Six-state clock model on the square-kagome lattice, with J₁, J₂ and J₃

The infinite square-kagome lattice has sites (−1,−1), (1,−1), (−1,1), (1,1) of type A and (3,0), (0,3) of type B, repeated with periods (6,0) and (0,6), with metric R² = x² + y². Each site has an angle φ that is a multiple of 60°, and H = Σ 2J cos(φᵢ − φⱼ), counting each pair once, with couplings labelled by symmetry class.

class | R² | example | pairs per site
1 | 4 | (−1,1) to (1,1), A–A | 2/3
2 | 5 | (1,1) to (3,0), A–B | 4/3
3 | 8 | (−1,−1) to (1,1), A–A | 1/3

Bound the ground-state energy per site, E₀, for (J₁, J₂, J₃) = (3, −2, 1), (6, −5, −1) and (1, 1, −1).

With spatial averages C = ⟨2cos(φᵢ − φⱼ)⟩, the energy per site is E = (2/3)J₁C₁ + (4/3)J₂C₂ + (1/3)J₃C₃. An inequality that holds in every state of a small cluster can be averaged over all the cluster's symmetry images. That makes it a linear constraint on these moments in any configuration, periodic or not. Below, a, b, c, … are the values on a cluster's sites, in order, and brackets give the classes of their pairs. Each step adds a constraint that the last optimum violates, and minimizes E again. The steps were picked from a wider search, with the final certificate known.

For (3, −2, 1), E = 2C₁ − (8/3)C₂ + (1/3)C₃. Term by term, E ≥ −10 at the moments (C₁, C₂, C₃) = (−2, 2, −2).
On the triangle a (1,−1), b (3,0), c (1,1) [ac in class 1; ab, bc in 2], with [ab] for 2cos(a − b), −[ab] + 2[ac] − [bc] ≥ −4 in all 6³ states, so L₁ = 2 + C₁ − C₂ ≥ 0. It was −2 at the last optimum; now linear programming gives E ≥ −6 at (0, 2, −2).
On the sites of L₁, −3[ab] + 2[ac] − 3[bc] ≥ −8 in all 6³ states, so L₂ = 4 + C₁ − 3C₂ ≥ 0. It was −2; now E ≥ −16/3 at (−1, 1, −2).
On the right triangle a (1,−1), b (−1,1), c (1,1) [ac, bc in 1; ab in 3], 2[ab] + 3[ac] + 3[bc] ≥ −8 in all 6³ states, so L₃ = 4 + 3C₁ + C₃ ≥ 0. It was −1; now E ≥ −5 at (−1, 1, −1).
On the square a (−1,−1), b (1,−1), c (−1,1), d (1,1) [ab, ac, bd, cd in 1; ad, bc in 3], [ab] + [ac] + [ad] + [bc] + [bd] + [cd] ≥ −4 in all 6⁴ states, so L₄ = 2 + 2C₁ + C₃ ≥ 0. It was −1; now E ≥ −14/3 at (−1, 1, 0).
The certificate is E + 14/3 = (2/3)L₁ + (2/3)L₂ + (1/3)L₄, in which no term is negative. From above, a search of periodic cells suggests φ = 300° where x + y ≡ 3 mod 12; φ = 180° for 9; φ = 120° for 8, 10; φ = 0° for 2, 4; otherwise φ = 240° (12-site cell). Per cell 2cos(φᵢ − φⱼ) sums to −8 over 8, 16 over 16 and 2 over 4 pairs, and the moments are (−1, 1, 1/2), so −14/3 ≤ E₀ ≤ −9/2. The gap, (1/3)·(1/2) = 1/6, comes from L₄ = 1/2. The search did not close it.
Relative to the ordering energy (a uniformly random configuration’s energy minus this one’s), 9/2, the gap went 122%, 33%, 19%, 11%, 3.7%, and dropping one constraint widens it to 14% (L₁), 33% (L₂) or 11% (L₄). The simpler choice of φ = 180° where x + y ≡ 0 mod 6; φ = 120° for 3; otherwise φ = 60° (6-site cell) has moments (−1, 1, 2), so the certificate's nonzero term is L₄ = 2, and it lies (1/3)·2 = 2/3 above the lower bound.

For (6, −5, −1), E = 4C₁ − (20/3)C₂ − (1/3)C₃. With L₁ to L₄, E ≥ −34/3 at (−1, 1, 2).
The certificate is E + 34/3 = (8/3)L₁ + (4/3)L₂ + (1/3)(2 − C₃). Take φ = 180° where x + y ≡ 0 mod 6; φ = 120° for 3; otherwise φ = 60° (6-site cell). Per cell 2cos(φᵢ − φⱼ) sums to −4 over 4, 8 over 8 and 4 over 2 pairs, which matches the optimum, so E₀ = −34/3.
Relative to the ordering energy, 34/3, dropping one constraint reopens the gap to 16% (L₁) or 24% (L₂). For general couplings the multipliers are (3J₁ + 2J₂)/3 on L₁, (−J₁ − 2J₂)/3 on L₂ and −J₃/3 on (2 − C₃). Varying J₂ alone, the proof holds for −9 ≤ J₂ ≤ −3. Below −9 the structure is beaten by φ = 0° everywhere, with moments (2, 2, 2). Above −3 it is beaten by φ = 60° at (0,3); φ = 0° at (3,0); φ = 300° at (−1,−1), (1,1); otherwise φ = 120°, with periods (6,0), (0,6) (6-site cell), with moments (−2, 0, 2).

For (1, 1, −1), E = (2/3)C₁ + (4/3)C₂ − (1/3)C₃. With L₁ to L₄, E ≥ −14/3 at (−2, −2, 2).
On the sites of L₁, 3[ab] + 2[ac] + 3[bc] ≥ −8 in all 6³ states, so L₅ = 4 + C₁ + 3C₂ ≥ 0. It was −4; now E ≥ −26/9 at (−2, −2/3, 2).
On the sites of L₁, [ab] + 2[ac] + [bc] ≥ −4 in all 6³ states, so L₆ = 2 + C₁ + C₂ ≥ 0. It was −2/3; now E ≥ −8/3 at (−1, −1, 2).
The certificate is E + 8/3 = (1/3)L₅ + (1/3)L₆ + (1/3)(2 − C₃). Take φ = 300° where x + y ≡ 3 mod 6; φ = 180° for 0; otherwise φ = 60° (6-site cell). Per cell 2cos(φᵢ − φⱼ) sums to −4 over 4, −8 over 8 and 4 over 2 pairs, which matches the optimum, so E₀ = −8/3.
Relative to the ordering energy, 8/3, the gap went 75%, 8.3%, 0, and dropping one constraint reopens it to 25% (L₅) or 8.3% (L₆). As C₁ = −1 − (1/2)L₅ + (3/2)L₆, any configuration within ε of E₀ has −1 − (3/2)ε ≤ C₁ ≤ −1 + (9/2)ε.

The searches whose results were kept took 0.06 s.